A particle in a polyomino of 14 squares with one partition

· · A B ·
C D E F ·
G H I J K
L M N · ·

A to N are unit squares. A wall of zero thickness stands between C and G. Bound the lowest eigenvalue λ of the continuum −∇² in the lettered region, with ψ = 0 on its walls. How is the kinetic energy shared between the directions?

Bounds, including the ranges in percent, are rounded outwards (lower ones down, upper ones up). Gaps and those ranges come from the printed bounds.

Enlarging the region lowers λ, so the enclosing 5×4 box gives λ ≥ π²(1/25 + 1/16) ≥ 1.011. Rounding it into a disc of the same area 14 also lowers it (Faber–Krahn), so λ ≥ 2.4048²π/14 ≥ 1.297. Along a wall-to-wall chord of length ℓ, the kinetic energy is at least π²/ℓ² per unit probability. Summed over the axis-parallel chords through a point, 1/ℓ² is 1/25 + 1/16 = 41/400 in I; 1/16 + 1/16 = 1/8 in E; 1/25 + 1/9 = 34/225 in H and J; 1/16 + 1/9 = 25/144 in D, F and N; 1/9 + 1/9 = 2/9 in M; 1/25 + 1/4 = 29/100 in G; and no less in A, B, C, K and L. So λ ≥ 41π²/400 ≥ 1.011.

The inscribed 2×3 rectangle ABEFIJ gives λ ≤ 13π²/36 ≤ 3.565. A better trial state mixes the normalized ground states of four rectangles, each extended by zero: u₁ on ABEFIJ (2×3, level 3.565), u₂ on DEFHIJ (3×2, level 3.565), u₃ on DEHIMN (2×3, level 3.565) and u₄ on GHILMN (3×2, level 3.565). Where they overlap, (∫uᵢuⱼ, ∫∇uᵢ·∇uⱼ) is (0.656, 1.44) for u₁u₂, u₂u₃ and u₃u₄; (0.193, −0.458) for u₁u₃ and u₂u₄; (0.0347, −0.242) for u₁u₄. These are rounded to the safe side, and ψ = 10u₁ + 9u₂ + 9u₃ + 10u₄ has ∫ψ² ≥ 780.852 and ∫|∇ψ|² ≤ 1828.93, so λ ≤ 2.343.

Hersch's method gives each shared edge its own number p, and adds p∫ψ² over that edge to the energy on one side and −p∫ψ² on the other, which changes nothing in total. Each square then separates into intervals with these Robin coefficients at their ends (∞ at walls), and λ is at least the lowest square's level. The table gives each interval's two coefficients and its ground state, with rounded constants and coordinates measured within the square, and adds up the exact levels, each rounded down.

square | x ends: ground state | y ends: ground state | level ≥
A | (∞, 0.5): sin(1.84x) | (−1.4, ∞): sinh(1.14(1−y)) | 3.373 − 1.301 = 2.072
B | (−0.5, ∞): sin(1.17(1−x)) | (−0.8, ∞): sin(0.759(1−y)) | 1.358 + 0.576 = 1.934
C | (∞, −2.8): sinh(2.78x) | (∞, ∞): sin(πy) | −7.720 + 9.869 = 2.149
D | (2.8, −0.6): sin(0.545x + 0.19) | (−0.4, ∞): sin(1.26(1−y)) | 0.297 + 1.598 = 1.895
E | (0.6, 0.5): cos(1.00x − 0.54) | (−0.1, 1.4): sin(0.892(1−y) + 0.57) | 1.004 + 0.795 = 1.799
F | (−0.5, ∞): sin(1.17(1−x)) | (−0.1, 0.8): cos(0.707y + 0.14) | 1.358 + 0.499 = 1.857
G | (∞, −1.5): sinh(1.29x) | (0.6, ∞): sin(1.88(1−y)) | −1.659 + 3.533 = 1.874
H | (1.5, 0): cos(0.988(1−x)) | (0.5, 0.4): cos(0.914y − 0.50) | 0.976 + 0.834 = 1.810
I | (0, 1.1): cos(0.890x) | (1.2, 0.1): cos(0.985y − 0.88) | 0.792 + 0.969 = 1.761
J | (−1.1, 2.8): sinh(0.948(1−x) + 0.35) | (∞, 0.1): sin(1.63y) | −0.899 + 2.663 = 1.764
K | (−2.8, ∞): sinh(2.78(1−x)) | (∞, ∞): sin(πy) | −7.720 + 9.869 = 2.149
L | (∞, −0.7): sin(0.921x) | (∞, −0.6): sin(1.05y) | 0.847 + 1.108 = 1.955
M | (0.7, 0): cos(0.751(1−x)) | (∞, −0.5): sin(1.17y) | 0.563 + 1.358 = 1.921
N | (0, ∞): cos(πx/2) | (∞, −1.2): sinh(0.790y) | 2.467 − 0.625 = 1.842

Hence λ ≥ 1.761, set by I. Subdividing tightens this. Each row below uses the optimal p on its grid for the lower bound, and Rayleigh–Ritz with piecewise biquadratic functions for the upper one. Graded parts grow as 1:3:5:… from both ends.

parts per side | numbers p | functions | lower | upper | gap/upper | time
1 | 18 | 37 | 1.827 | 2.075 | 12% | 7 ms
2 equal | 92 | 185 | 1.908 | 2.046 | 6.7% | 20 ms
4 equal | 408 | 817 | 1.963 | 2.032 | 3.4% | 50 ms
8 equal | 1712 | 3425 | 1.992 | 2.026 | 1.7% | 0.2 s
8 graded | 1712 | 3425 | 2.005 | 2.022 | 0.84% | 0.2 s
16 graded | 7008 | 14017 | 2.0161 | 2.0211 | 0.25% | 0.9 s

The certificate's 1.761 closes 64% of the gap between Faber–Krahn's 1.297 and the upper bound 2.0211.

Let T be the ground state's kinetic energy along the x axis. Multiplying that term by t is the same as dividing lengths along the axis by √t, and the new level is at most 2.0211 + (t − 1)T.

t | lower | upper | hence
0.25 | 1.2030 | 1.2064 | T ≤ 1.10
0.64 | 1.6580 | 1.6640 | T ≤ 1.01
0.81 | 1.8306 | 1.8376 | T ≤ 1.01
1.21 | 2.2054 | 2.2147 | T ≥ 0.877
1.44 | 2.407 | 2.418 | T ≥ 0.877
4 | 4.327 | 4.352 | T ≥ 0.768

With 2.0161 ≤ λ ≤ 2.0211, T is 43% to 51% of λ along x (the best trial state has 46.7%).